Temple's bound for H₈⁷⁺ as a piece of the diamond lattice

Nuclei 1–8, each of charge 1, are fixed at (0,3,1), (1,2,0), (2,1,1), (3,0,0), (3,2,2), (3,4,0), (4,1,3) and (4,3,1), in units of 2/√3. An electron in ℝ³, at distances r₁, …, r₈ from them, has H = −½Δ − 1/r₁ − … − 1/r₈ in atomic units. We enclose its ground energy E from a trial function's mean ⟨H⟩ and variance σ².

Bounds are rounded outwards (lower ones down, upper ones up), and gaps come from the printed numbers. Each basis's ⟨H⟩ and Eckart's numerator are rounded up, and ρ and Eckart's denominator down.

The point group is C₁, and no two sites are equivalent. The distances, which the sums use unrounded, are
site | to 1 | to 2 | to 3 | to 4 | to 5 | to 6 | to 7 | to 8 | others' charge/distance, summed | ⟨H⟩ in its 1s orbital
1 | 0 | 2 | 3.27 | 5.03 | 3.83 | 3.83 | 5.66 | 4.62 | 1.92 | −2.39
2 | 2 | 0 | 2 | 3.27 | 3.27 | 3.27 | 5.03 | 3.83 | 2.38 | −2.82
3 | 3.27 | 2 | 0 | 2 | 2 | 3.83 | 3.27 | 3.27 | 2.68 | −3.09
4 | 5.03 | 3.27 | 2 | 0 | 3.27 | 4.62 | 3.83 | 3.83 | 2.05 | −2.52
5 | 3.83 | 3.27 | 2 | 3.27 | 0 | 3.27 | 2 | 2 | 2.68 | −3.09
6 | 3.83 | 3.27 | 3.83 | 4.62 | 3.27 | 0 | 5.03 | 2 | 2.05 | −2.52
7 | 5.66 | 5.03 | 3.27 | 3.83 | 2 | 5.03 | 0 | 3.27 | 1.95 | −2.42
8 | 4.62 | 3.83 | 3.27 | 3.83 | 2 | 2 | 3.27 | 0 | 2.35 | −2.79

If ρ is at most the next level, then ⟨(H−E)(H−ρ)⟩ ≥ 0, so E ≥ ⟨H⟩ − σ²/(ρ − ⟨H⟩) once ⟨H⟩ < ρ. Birman–Schwinger with N Sturmian shells on each of the 8 sites and a bounded tail certifies these floors under the first three levels:
N | lowest | second | third | time
2 | −5.61 | −5.59 | −5.58 | 50 ms
4 | −3.56 | −3.32 | −3.21 | 0.1 s
6 | −3.38 | −3.02 | −2.87 | 0.9 s
7 | −3.363 | −2.991 | −2.833 | 1.9 s
So take ρ = −3.

As a first trial function u, add up
e^(−r₁²);
4e^(−r₂²);
e^(−0.12r₃²) + 10e^(−r₃²);
2e^(−r₄²);
2e^(−0.12r₅²) + 10e^(−r₅²);
e^(−r₆²);
−e^(−0.12r₇²) + e^(−r₇²);
3e^(−r₈²).
With T = −½Δ and V = T − H, normalized u has ⟨T⟩ = 0.617, ⟨V⟩ = 3.836, ‖Tu‖² = 1.199, 2⟨Tu,Vu⟩ = 6.100 and ⟨V²⟩ = 15.952. So ⟨H⟩ is in [−3.220, −3.219] and σ² = ‖Hu‖² − ⟨H⟩² ≈ 1.199 − 6.100 + 15.952 − 10.362, from unrounded integrals, is at most 0.689, which gives E ≥ −3.220 − 0.689/0.219 ≥ −6.37.

Now give each site Gaussians with exponents 0.025×2.5ʲ, j = 0–31 for s, 1–10 for p, 1–6 for d and 2–4 for f; the interval integrals take 49 s. Temple uses the Ritz vector, and Lehmann's bound is Temple's maximized over the basis, which grows in j or in angular momentum, whichever gives the smaller σ². The split is the percentage of σ² within 0.12 of a site, from 0.12 to 1.2, and beyond 1.2 (uncertified).
basis | size | ⟨H⟩ | σ² ≤ | split | Temple | Lehmann | its gap/(−E)
s, j≤3 | 32 | −3.237 | 0.511 | 34/51/15 | −5.40 | −5.31 | 62%
s, j≤6 | 56 | −3.297 | 0.333 | 70/20/10 | −4.42 | −4.32 | 31%
s, j≤10 | 88 | −3.298 | 0.122 | 43/30/27 | −3.71 | −3.69 | 12%
sp, j≤10 | 328 | −3.342 | 0.0520 | 92/4/4 | −3.50 | −3.49 | 4.4%
sp, j≤15 | 368 | −3.3429 | 0.00885 | 58/19/23 | −3.369 | −3.368 | 0.75%
sp, j≤20 | 408 | −3.3429 | 0.00430 | 13/40/47 | −3.356 | −3.354 | 0.33%
spd, j≤20 | 648 | −3.34388 | 0.000775 | 67/19/14 | −3.3462 | −3.3461 | 0.066%
spd, j≤25 | 688 | −3.343887 | 0.000320 | 19/46/35 | −3.34482 | −3.34472 | 0.025%
spdf, j≤25 | 856 | −3.343918 | 9.13×10⁻⁵ | 59/27/14 | −3.34419 | −3.34417 | 0.0075%
spdf, j≤31 | 904 | −3.343918 | 4.27×10⁻⁵ | 13/57/30 | −3.34405 | −3.34404 | 0.0036%
In the last row Temple's bound is 4.27×10⁻⁵/0.344 ≈ 0.00012 under ⟨H⟩, and beats the Sturmian floor −3.363.

Raising the top exponent from 238 to 23283 divides σ² by 5.9 and lifts Temple's bound by 0.13, while the unrounded ⟨H⟩ moves by 7×10⁻⁶. A missing cusp costs variance in proportion to (charge × ψ)² at the site. The best ψ has |ψ| = 0.041 at {1}, |ψ| = 0.18 at {2}, |ψ| = 0.42 at {3}, |ψ| = 0.096 at {4}, |ψ| = 0.41 at {5}, |ψ| = 0.061 at {6}, |ψ| = 0.071 at {7} and |ψ| = 0.17 at {8}, which, counting every site, predicts shares of <1%, 8%, 41%, 2%, 40%, 1%, 1% and 7%; within 0.12 of the sites, the row sp, j≤10 has <1%, 7%, 42%, 2%, 40%, 1%, 1% and 7%.

Leaving out some of the 904 functions moves the two unrounded bounds as follows:
left out | ⟨H⟩ rises by | Lehmann falls by
j>10 | 7.6×10⁻⁶ | 0.13
exponents up to 0.0625 | 1.1×10⁻⁷ | 1.9×10⁻⁶
p | 0.0012 | 0.022
d | 0.00026 | 0.0035
f | 3.1×10⁻⁵ | 0.00055
those on {1} | 0.00017 | 0.0020
those on {2} | 0.0027 | 0.0094
those on {3} | 0.016 | 0.062
those on {4} | 0.00088 | 0.0097
those on {5} | 0.015 | 0.055
those on {6} | 0.00042 | 0.0038
those on {7} | 0.00049 | 0.0057
those on {8} | 0.0027 | 0.010

The second level's floor from N = 2, −5.59, is under E itself and can't serve as ρ. With ρ = −3.32 from N = 4, Temple's last gap would be 0.0018 in place of 0.00012. Lehmann's method with two levels under ρ = −2.84 gives E ≥ −3.34400. Its floor for the second level, with the second Ritz value, puts that level in [−2.95937, −2.95899], which is [0.38454, 0.38501] above E. By Eckart's inequality, at most (⟨H⟩ − E)/(ρ − E) ≤ 8.2×10⁻⁵/0.344 ≤ 0.00024 of the last Ritz vector's squared norm lies outside the true state. Altogether −3.344 ≤ E ≤ −3.343918.